An electron in a layer with a magnetic field: Temple and Lehmann bounds

In effective atomic units, H = −½ d²/dz² + 0.00125(z − 5)² acts in the 1D continuum region 0 < z < 10, with ψ = 0 on both walls. A magnetic field B = 0.05 lies in the plane of the walls, and the momentum along them centres its parabola at z = 5. Enclose E, the lowest level.

Bounds, including intermediate ones, are rounded outwards (lower ones down, upper ones up). Gaps and percentages come from the printed numbers.

If E < ρ ≤ E₂, the second level, then (H − E)(H − ρ) ≥ 0. That gives Temple's E ≥ ⟨H⟩ − variance/(ρ − ⟨H⟩) whenever ⟨H⟩ < ρ. Since 0.03125 − 0.0125z + 0.00125z² ≥ 0, and the second level without it is at least 0.1973, E₂ ≥ 0.1973. Rounding down, take ρ = 0.19.

Put z = 10x and write ψ = f(x). On 0 < x < 1,
  Hf = [−4f″ + (25 − 100x + 100x²)f]/800.
The measure is dx, and f needs f(0) = 0 and f(1) = 0. The first three basis functions are
  f₁ = x − x²,  Hf₁ = 1/100 + (1/32)x − (5/32)x² + (1/4)x³ − (1/8)x⁴
  f₂ = x² − x³,  Hf₂ = −1/100 + (3/100)x + (1/32)x² − (5/32)x³ + (1/4)x⁴ − (1/8)x⁵
  f₃ = x³ − x⁴,  Hf₃ = −(3/100)x + (3/50)x² + (1/32)x³ − (5/32)x⁴ + (1/4)x⁵ − (1/8)x⁶
i, j | ⟨fᵢ, fⱼ⟩ | ⟨fᵢ, Hfⱼ⟩ | ⟨Hfᵢ, Hfⱼ⟩
1, 1 | 1/30 | 61/33600 | 9869/80640000
1, 2 | 1/60 | 61/67200 | 9869/161280000
2, 2 | 1/105 | 361/504000 | 3563/31680000
1, 3 | 1/105 | 277/504000 | 13523/221760000
2, 3 | 1/168 | 361/672000 | 398681/3548160000
3, 3 | 1/252 | 5077/11088000 | ≈1.32289577e-4

Alone, f₁ has ⟨H⟩ = 61/1120 ≈ 0.05446 and variance 7.051e-4. Subtracting 7.051e-4/0.1355 ≈ 0.00520 gives E ≥ 0.04926.
The 2×2 secular equation 2688000ε² − 738880ε + 32269 = 0 has roots 0.054465 and 0.22042 (rounded up), so E ≤ 0.054465. Lehmann's vector, which maximizes the Temple bound, is near
  f = f₁ = x − x²,
  Hf = 1/100 + (1/32)x − (5/32)x² + (1/4)x³ − (1/8)x⁴,
with ⟨H⟩ = 61/1120 ≈ 0.05446 and variance 7.051e-4. Subtracting 7.051e-4/0.1355 ≈ 0.00520 gives E ≥ 0.04926.
The 3×3 secular equation ε³ − 0.797462ε² + 0.155147ε − 0.00616216 ≈ 0 has roots 0.053388, 0.22042 and 0.52366 (rounded up), so E ≤ 0.053388. Lehmann's vector is near
  f = 3f₁ + 4f₂ − 4f₃ = 3x + x² − 8x³ + 4x⁴,
  Hf = −1/100 + (267/800)x − (467/800)x² + (5/4)x⁴ − (3/2)x⁵ + ½x⁶,
with ⟨H⟩ = 29417/550880 ≈ 0.053400 and variance 2.076e-5. Subtracting 2.076e-5/0.1366 ≈ 0.000152 gives E ≥ 0.053248.

More polynomials close the gap, which is given relative to Δ = E₂ − E ≈ 0.153:
functions | Ritz upper | Temple with Ritz's vector | Lehmann lower | gap/Δ | seconds
1 | 0.0545 | 0.0492 | 0.0492 | 0.035 | 0.002
2 | 0.0545 | 0.0492 | 0.0492 | 0.035 | 0.003
3 | 0.05339 | 0.05312 | 0.05326 | 8.5e-4 | 0.004
4 | 0.05339 | 0.05312 | 0.05326 | 8.5e-4 | 0.005
6 | 0.05337524 | 0.05337341 | 0.05337446 | 5.1e-6 | 0.007
8 | 0.0533751976 | 0.0533751893 | 0.0533751945 | 2.0e-8 | 0.01

The lower bound that each floor gives, with three functions (the last is min Hψ/ψ for a polynomial with one node):
floor | ρ | Lehmann
potential's minimum | 0.1973 | 0.053270
local energy | 0.206 | 0.053278
At ρ = 0.19, raising the lower bound from 0.05326 to 0.0533751945 closes 89% of the 3-function gap.

Local-energy bounds on the same level with ∂ψ/∂z = −σψ at z = 10:
σ | lower | upper
0 | 0.02221 | 0.02222
0.1 | 0.02899 | 0.02900
1 | 0.04593 | 0.04594
∞ (ψ = 0) | 0.05337 | 0.05338